A one-dimensional mixture of five Bose gases with contact repulsion

Spinless particles fill an infinite line, with ħ = 1, total density 1 and pair potentials λc δ(x − x′). We bound the ground-state energy per particle, E, at λ = 0.05, 0.1, 1 and 5.

Species | Density | Mass | c with A | c with B | c with C | c with D | c with E
A (boson) | 0.1 | 1 | 8 | 2 | 0 | 4 | 1
B (boson) | 0.3 | 1 | 2 | 8 | 1 | 3 | 3
C (boson) | 0.2 | 2 | 0 | 1 | 4 | 1 | 2
D (boson) | 0.3 | 1 | 4 | 3 | 1 | 6 | 6
E (boson) | 0.1 | 0.5 | 1 | 3 | 2 | 6 | 6

Bounds on E and e(γ) are rounded outwards (lower ones down, upper ones up). Gaps come from the printed numbers.

A Lieb–Liniger gas of density n, inverse mass μ and coupling g has the energy density μn³e(γ)/2, with γ = g/(μn). Here e rises from γ at weak coupling to π²/3, and is enclosed from its integral equation, at the unrounded γ. The lowest state of any symmetry is bosonic, so this is a lower bound for any set of species that share μ and g. Split H into such pieces, where the μ's of those that hold a species add to at most its 1/mass, and the g's of those that hold a pair to at most its λc. The pieces' energies add to a lower bound.

λ | Piece | n | μ | g | γ | e(γ) ≥ | Energy
0.05 | ABDE | 0.8 | 0.19 | 0.05 | 0.329 | 0.2558 | 0.01244
0.05 | BCDE | 0.9 | 0.19 | 0.05 | 0.292 | 0.2308 | 0.01598
0.05 | BDE | 0.7 | 0.17 | 0.05 | 0.420 | 0.3159 | 0.00921
0.05 | AB | 0.4 | 0.11 | 0.05 | 1.14 | 0.7041 | 0.00248
0.05 | AD | 0.4 | 0.45 | 0.15 | 0.833 | 0.5547 | 0.00799
0.05 | CE | 0.3 | 0.15 | 0.05 | 1.11 | 0.6923 | 0.00140
0.05 | A | 0.1 | 0.25 | 0.15 | 6.00 | 1.918 | 0.00024
0.05 | B | 0.3 | 0.34 | 0.2 | 1.96 | 1.036 | 0.00476
0.05 | C | 0.2 | 0.16 | 0.1 | 3.13 | 1.384 | 0.00089
0.05 | E | 0.1 | 1.3 | 0.1 | 0.769 | 0.5206 | 0.00034
So E ≥ 0.0557. Unused coupling: DE 0.15.
0.1 | ABDE | 0.8 | 0.2 | 0.1 | 0.625 | 0.4402 | 0.02254
0.1 | BCDE | 0.9 | 0.2 | 0.1 | 0.556 | 0.3995 | 0.02912
0.1 | BDE | 0.7 | 0.17 | 0.1 | 0.840 | 0.5583 | 0.01628
0.1 | AB | 0.4 | 0.12 | 0.1 | 2.08 | 1.078 | 0.00414
0.1 | AD | 0.4 | 0.428 | 0.3 | 1.75 | 0.9609 | 0.01316
0.1 | CE | 0.3 | 0.15 | 0.1 | 2.22 | 1.124 | 0.00228
0.1 | A | 0.1 | 0.252 | 0.3 | 11.9 | 2.429 | 0.00031
0.1 | B | 0.3 | 0.31 | 0.4 | 4.30 | 1.644 | 0.00688
0.1 | C | 0.2 | 0.15 | 0.2 | 6.67 | 2.003 | 0.00120
0.1 | E | 0.1 | 1.28 | 0.2 | 1.56 | 0.8874 | 0.00057
So E ≥ 0.0964. Unused coupling: DE 0.3.
1 | ABDE | 0.8 | 0.33 | 1 | 3.79 | 1.539 | 0.1300
1 | BCDE | 0.9 | 0.36 | 1 | 3.09 | 1.374 | 0.1803
1 | BDE | 0.7 | 0.25 | 1 | 5.71 | 1.878 | 0.0805
1 | AB | 0.4 | 0.056 | 1 | 44.6 | 3.014 | 0.0054
1 | AD | 0.4 | 0.056 | 3 | 134 | 3.193 | 0.0057
1 | CE | 0.3 | 0.137 | 1 | 24.3 | 2.812 | 0.0052
1 | A | 0.1 | 0.558 | 3 | 53.8 | 3.058 | 0.0009
1 | B | 0.3 | 0.004 | 4 | 3330 | 3.285 | 0.0002
1 | C | 0.2 | 0.003 | 2 | 3330 | 3.285 | 0.00004
1 | E | 0.1 | 0.923 | 2 | 21.7 | 2.761 | 0.0013
So E ≥ 0.409. Unused coupling: DE 3.
5 | ABDE | 0.8 | 0.41 | 5 | 15.2 | 2.581 | 0.2709
5 | BCDE | 0.9 | 0.5 | 5 | 11.1 | 2.383 | 0.4343
5 | ABD | 0.7 | 0.087 | 5 | 82.1 | 3.135 | 0.0468
5 | A | 0.1 | 0.503 | 30 | 596 | 3.267 | 0.0008
5 | B | 0.3 | 0.003 | 25 | 27800 | 3.288 | 0.0001
5 | D | 0.3 | 0.003 | 15 | 16700 | 3.288 | 0.0001
5 | E | 0.1 | 1.09 | 20 | 183 | 3.219 | 0.0018
So E ≥ 0.754. Unused coupling: AD 10, BE 5, CC 15, CE 5, DE 20.

From above, a group of species shares one Lieb–Liniger wavefunction, with μ averaged over its particles and g over its pairs. Groups that overlap are independent, and add the mean field λc n n′ for each two of their species. Separate domains divide the line; n is then the density inside one, and its energy is weighted by its share.

λ | Group | Domain (share) | n | μ | g | γ | e(γ) ≤ | Energy
0.05 | A | 1 (1) | 0.1 | 1 | 0.4 | 4.00 | 1.585 | 0.00079
0.05 | B | 1 (1) | 0.3 | 1 | 0.4 | 1.33 | 0.7925 | 0.01070
0.05 | C | 1 (1) | 0.2 | 0.5 | 0.2 | 2.00 | 1.051 | 0.00210
0.05 | DE | 1 (1) | 0.4 | 1.25 | 0.3 | 0.600 | 0.4259 | 0.01704
Mean field adds 0.03550, so E ≤ 0.0662.
0.1 | ADE | 1 (1) | 0.5 | 1.2 | 0.52 | 0.867 | 0.5721 | 0.04291
0.1 | B | 1 (1) | 0.3 | 1 | 0.8 | 2.67 | 1.261 | 0.01702
0.1 | C | 1 (1) | 0.2 | 0.5 | 0.4 | 4.00 | 1.585 | 0.00317
Mean field adds 0.05800, so E ≤ 0.1211.
1 | A | 1 (0.2) | 0.5 | 1 | 8 | 16.0 | 2.609 | 0.0326
1 | E | 1 (0.2) | 0.5 | 2 | 6 | 6.00 | 1.919 | 0.0480
1 | BD | 2 (0.8) | 0.75 | 1 | 5 | 6.67 | 2.004 | 0.3382
1 | C | 2 (0.8) | 0.25 | 0.5 | 4 | 32.0 | 2.916 | 0.0091
Mean field adds 0.2000, so E ≤ 0.628.
5 | A | 1 (0.19) | 10/19 | 1 | 40 | 76.0 | 3.1236 | 0.0433
5 | C | 1 (0.19) | 20/19 | 0.5 | 20 | 38.0 | 2.9702 | 0.1646
5 | BD | 2 (0.67) | 60/67 | 1 | 25 | 27.9 | 2.8671 | 0.6898
5 | E | 3 (0.14) | 5/7 | 2 | 30 | 21.0 | 2.7474 | 0.1402
So E ≤ 1.038.

Method | λ = 0.05 | λ = 0.1 | λ = 1 | λ = 5
E ≥, pieces of one species (0.05 s per λ) | 0.0230 | 0.0367 | 0.085 | 0.097
E ≥, pieces of up to two species (0.2 s) | 0.0469 | 0.0793 | 0.247 | 0.344
E ≥, pieces of up to three species (0.3 s) | 0.0552 | 0.0950 | 0.361 | 0.573
E ≥, pieces of up to four species (0.3 s) | 0.0557 | 0.0964 | 0.409 | 0.754
E ≥, pieces of up to five species (0.4 s) | 0.0557 | 0.0964 | 0.409 | 0.754
E ≤, all independent | 0.0676 | 0.1258 | 0.976 | 4.548
E ≤, one group | 0.0700 | 0.1297 | 0.719 | 1.317
E ≤, all apart | 0.1220 | 0.2183 | 0.941 | 1.392
E ≤, best grouping | 0.0662 | 0.1211 | 0.628 | 1.038
best gap/upper bound | 16% | 20% | 35% | 27%